Two-sided Dirac bounds for a quark with scalar confinement

In the continuum in three dimensions (ħ = c = 1, unit mass), the radial Dirac equations are G′ + κG/r = (1 + S + E − V)F and F′ − κF/r = (1 + S − E + V)G, with V = −0.6e^(−r)/r and S = 0.4 ln(1 + r). The less singular solution is taken at r = 0. Bound the lowest level above −1 for κ = −1, κ = −2 and κ = 1. Errors are relative to E.

Bounds are rounded outwards (lower ones down, upper ones up). Errors come from the printed numbers.

Eliminating F shows that Q = ∫[(G′ + κG/r)²/(1 + S + E − V) + (1 + S − E + V)G²] dr vanishes on an eigenfunction. Its denominator is positive for E > −1, as V ≤ S. Completing the square with any guess y(r) for −F/G gives Q ≥ ∫(1 + y²)(L − E)G² dr, where L = V + ((1 + S)(1 − y²) + y′ − 2κy/r)/(1 + y²). So E ≥ inf L. Since Q falls as E rises, any G with Q < 0 at a trial energy puts a level below it (Talman's minimax). Averages are taken in G². From a simple start, and with coefficients from convex optimization, each step adds the term that does best and can be rounded and proved in interval arithmetic, with near ties going to the shorter formula. A few of the others, picked by rank, are compared with it, using unrounded and uncertified optima. The tables give L at a few radii, the lower bound's error, and the time to round and prove it. Errors are measured from the middle of a validated node count's interval.

Take κ = −1.
1. With y = 0.335, L = V + (0.887775(1 + S) + 0.67/r)/1.112225 ≥ 1.4011, tightest at r ≈ 1.1.
2. Adding r e^(−2r) removes 37% of the error. That gain would be 99% as large with r/√(25 + r²) and 24% with r/(0.04 + r²). With y = 0.343 − 0.04r e^(−2r), y′ + 2y/r = 0.686/r + 0.04(2r − 3)e^(−2r) and L ≥ 1.4039, tightest at r ≈ 1.6.
A node count gives 1.40873 < E < 1.40874.
step | L(0.2) | L(0.65) | L(1.3) | L(2.3) | L(4) | error | time
1 | 1.4122 | 1.4030 | 1.4017 | 1.4151 | 1.4599 | 0.54% | 30 ms
2 | 1.4136 | 1.4067 | 1.4045 | 1.4094 | 1.4486 | 0.34% | 90 ms
G = r e^(−r) has ⟨V + S⟩ ≈ 0.077865 and ⟨1²/(2.4122 + S − V)⟩ ≈ 0.334245, whose sum is below 0.4122, so E ≤ 1.4122 (0.25%). G = r^0.9 e^(−0.941r) has ⟨V + S⟩ ≈ 0.049988 and ⟨(0.1/r + 0.941)²/(2.4104 + S − V)⟩ ≈ 0.360319, whose sum is below 0.4104, so E ≤ 1.4104 (0.12%). The Schrödinger equation gives about 1.529, rest mass included, which these bounds exclude even without the node count.

Take κ = −2.
1. With y = 0.23, L = V + (0.9471(1 + S) + 0.92/r)/1.0529 ≥ 1.678, tightest at r ≈ 2.8.
2. Adding r/(100 + r²) removes 94% of the error. That gain would be 99% as large with r/√(100 + r²). With y = 0.154 + 2.73r/(100 + r²), y′ + 4y/r = 0.616/r + 2.73(500 + 3r²)/(100 + r²)² and L ≥ 1.6995, tightest at r ≈ 3.1.
3. Adding r/√(100 + r²) removes 89% of the error. That gain would be 87% as large with r/(25 + r²). With y = 0.15423 + 1.2r/(100 + r²) + 0.1481r/√(100 + r²), y′ + 4y/r = 0.61692/r + 1.2(500 + 3r²)/(100 + r²)² + 0.5924(125 + r²)/(100 + r²)^(3/2) and L ≥ 1.70066, tightest at r ≈ 2.4 and 4.9.
A node count gives 1.700806 < E < 1.700807.
step | L(0.9) | L(1.9) | L(3) | L(4.4) | L(6) | error | time
1 | 1.830 | 1.695 | 1.680 | 1.703 | 1.745 | 1.3% | 20 ms
2 | 1.7023 | 1.7006 | 1.6996 | 1.7009 | 1.7079 | 0.077% | 90 ms
3 | 1.70155 | 1.70076 | 1.70073 | 1.70070 | 1.70111 | 0.0086% | 0.2 s
G = r² e^(−0.77r) has ⟨V + S⟩ ≈ 0.524622 and ⟨0.77²/(2.705 + S − V)⟩ ≈ 0.180276, whose sum is below 0.705, so E ≤ 1.705 (0.25%). G = r² e^(−0.943√(r² + 4)) has ⟨V + S⟩ ≈ 0.5238781 and ⟨(0.943r/√(4 + r²))²/(2.7015 + S − V)⟩ ≈ 0.1776137, whose sum is below 0.7015, so E ≤ 1.7015 (0.041%).

Take κ = 1.
1. With y = −0.34, L = V + (0.8844(1 + S) + 0.68/r)/1.1156 ≥ 1.39, tightest at r ≈ 1.3.
2. Adding 1/(0.5 + r) removes 99% of the error. That gain would be 94% as large with r/(1 + r). With y = 0.366 − 1.507/(0.5 + r), y′ − 2y/r = −0.732/r + 6.028(1 + 3r)/(r(1 + 2r)²) and L ≥ 1.6963, tightest at r ≈ 3.6.
3. Adding r/√(4 + r²) removes 62% of the error. That gain would be 81% as large with r/(25 + r²). With y = 0.66 − 1.8/(0.5 + r) − 0.2546r/√(4 + r²), y′ − 2y/r = −1.32/r + 7.2(1 + 3r)/(r(1 + 2r)²) + 0.5092(2 + r²)/(4 + r²)^(3/2) and L ≥ 1.6985, tightest at r ≈ 1.8 and 4.7.
A node count gives 1.69987 < E < 1.69988.
step | L(0.6) | L(1.6) | L(2.8) | L(4.2) | L(6) | error | time
1 | 1.41 | 1.40 | 1.42 | 1.46 | 1.51 | 18% | 20 ms
2 | 1.7333 | 1.6976 | 1.6974 | 1.6970 | 1.7063 | 0.21% | 0.2 s
3 | 1.7132 | 1.6988 | 1.6996 | 1.6988 | 1.6998 | 0.081% | 0.2 s
G = r² e^(−0.81r) has ⟨V + S⟩ ≈ 0.505502 and ⟨(3/r − 0.81)²/(2.703 + S − V)⟩ ≈ 0.197493, whose sum is below 0.703, so E ≤ 1.703 (0.18%).

Without the node counts, the best bounds above put E(−2) − E(−1) between 0.2902 and 0.2976, and E(1) − E(−2) between −0.0030 and 0.0024, which leaves the sign of this spin–orbit splitting open.